The saturation field of a spin-(1, ½) Heisenberg strip with two sites, two triangles and four squares per cell

Each cell n ∈ ℤ has spins aₙ and bₙ of lengths 1 and ½ (ħ = 1), and

H = H₀ − h Sᶻ_total, with H₀ = Σₙ [−2 (aₙ·bₙ + aₙ·aₙ₊₁ + bₙ·bₙ₊₁) + aₙ·bₙ₊₁ + bₙ·aₙ₊₂].

Bracket h_sat, the least h at which the polarized state is a ground state.

Bounds, and their ratios to the one-magnon threshold h₁, are rounded outwards (lower ones down, upper ones up), but values after ≈ are rounded to the nearest. Those ratios and the excesses come from the printed numbers.

The polarized state has ⟨H₀⟩ = −2 × 1/2 − 2 × 1 − 2 × 1/4 + 2 × 1/2 = −2.5 per cell. A magnon (one spin lowered by a step) of momentum k costs an eigenvalue of h + T, where the Hermitian matrix T has

T_aa = 4 − 4 cos k, T_bb = 2 − 2 cos k, T_ab = √2 (−1 + 0.5 e^(ik) + 0.5 e^(−2ik)).

With u = cos k, det(h + T) = h² − 6uh + 6h − 4u³ + 12u² − 11u + 3. This is h² at k = 0 and h² + 12h + 30 at k = π. Over all k, the largest root in h occurs at k ≈ 0.164π. Below it a magnon lowers the energy, so h_sat ≥ h₁ ≈ 0.13279.

For each spin let ν = s − Sᶻ and β = S⁺/√(2s). Then, summing the quadratic form over sites, H = const + β†(h + T)β + V, with

V = Σₙ [−2 [ν(aₙ)ν(bₙ) + ν(aₙ)ν(aₙ₊₁) + ν(bₙ)ν(bₙ₊₁)] + ν(aₙ)ν(bₙ₊₁) + ν(bₙ)ν(aₙ₊₂) + (h + 4) ν(aₙ)(ν(aₙ) − 1)/2].

Magnons attract through ν(aₙ)ν(bₙ), ν(aₙ)ν(aₙ₊₁) and ν(bₙ)ν(bₙ₊₁), so h₁ might not suffice.

N magnons that change H₀ by E prove h_sat ≥ −E/N. A site named twice is lowered twice. Each row below limits the span from the first magnon to the last, in sites ordered a₁, b₁, a₂, …, which cramps the larger N.

N | greatest span | states | momentum | mean span | h_sat ≥ | above h₁?
2 | 48 | 97 | 0 | 4.8 | 0.1852 | yes
3 | 24 | 600 | 0 | 6.8 | 0.2372 | yes
4 | 12 | 644 | 0 | 6.3 | 0.2463 | yes
5 | 8 | 404 | 0 | 5.8 | 0.0986 | no
6 | 6 | 144 | π | 4.7 | −0.1289 | no

The four magnons favour b₁b₂b₃b₄ (19%), b₁a₂b₂b₃ (9.2%) and b₁b₃b₄b₅ (6.1%), with the rest spread over other configurations. A matrix-product state of bond dimension 16 has ⟨H₀⟩ ≤ −2.89801 and ⟨Sᶻ⟩ ≥ 0.52592 per cell, which gives h_sat ≥ (−2.5 + 2.89801)/(1.5 − 0.52592) ≥ 0.4086.

From above, H is the sum of the translates of

K = −a₂·b₂ − a₃·b₃ − 2 a₂·a₃ − b₁·b₂ − b₂·b₃ + a₂·b₃ + b₁·a₃ − h[(1/2) (aᶻ₂ + aᶻ₃) + (1/3) (bᶻ₁ + bᶻ₂ + bᶻ₃)],

whose polarized state lies below all its states with 1, 2, 3 and 4 magnons beyond h ≈ 2.4085, 1.202, 0.748 and 0.529 respectively (no larger number needs more than the highest of these), so h_sat ≤ 2.409. Longer runs of sites, and added terms that cancel between translates, give these upper bounds:

best cluster tried of each length | equal shares | best terms added | excess over 0.4086 | time
b₁…b₃ | 2.409 | 0.608 | 49% | 0.1 s
b₁…a₄ | 0.876 | 0.603 | 48% | 0.2 s
b₁…b₄ | 1.518 | 0.505 | 24% | 0.8 s

So 0.4086 ≤ h_sat ≤ 0.505, which is 3.0 to 3.9 times h₁. The lower bound comes from the matrix-product state, and the upper from the row b₁…b₄, by separate certificates that are not printed.

With coupling g on aₙ·bₙ₊₁ + bₙ·aₙ₊₂, and 2, 3 and 4 magnons kept within spans of only 32, 16 and 10 sites, which can understate or hide their binding:

g | h₁ | reached at | from 2 to 4 magnons | best upper bound on b₁…b₄
1.5 | 1.5 | k = 0 | 1.5709 (N = 2) | 1.7859
2 | 3 | k = 0 | 3.0234 (N = 2) | 3.2093
3 | 6 | k = 0 | no clear gain | 6.1190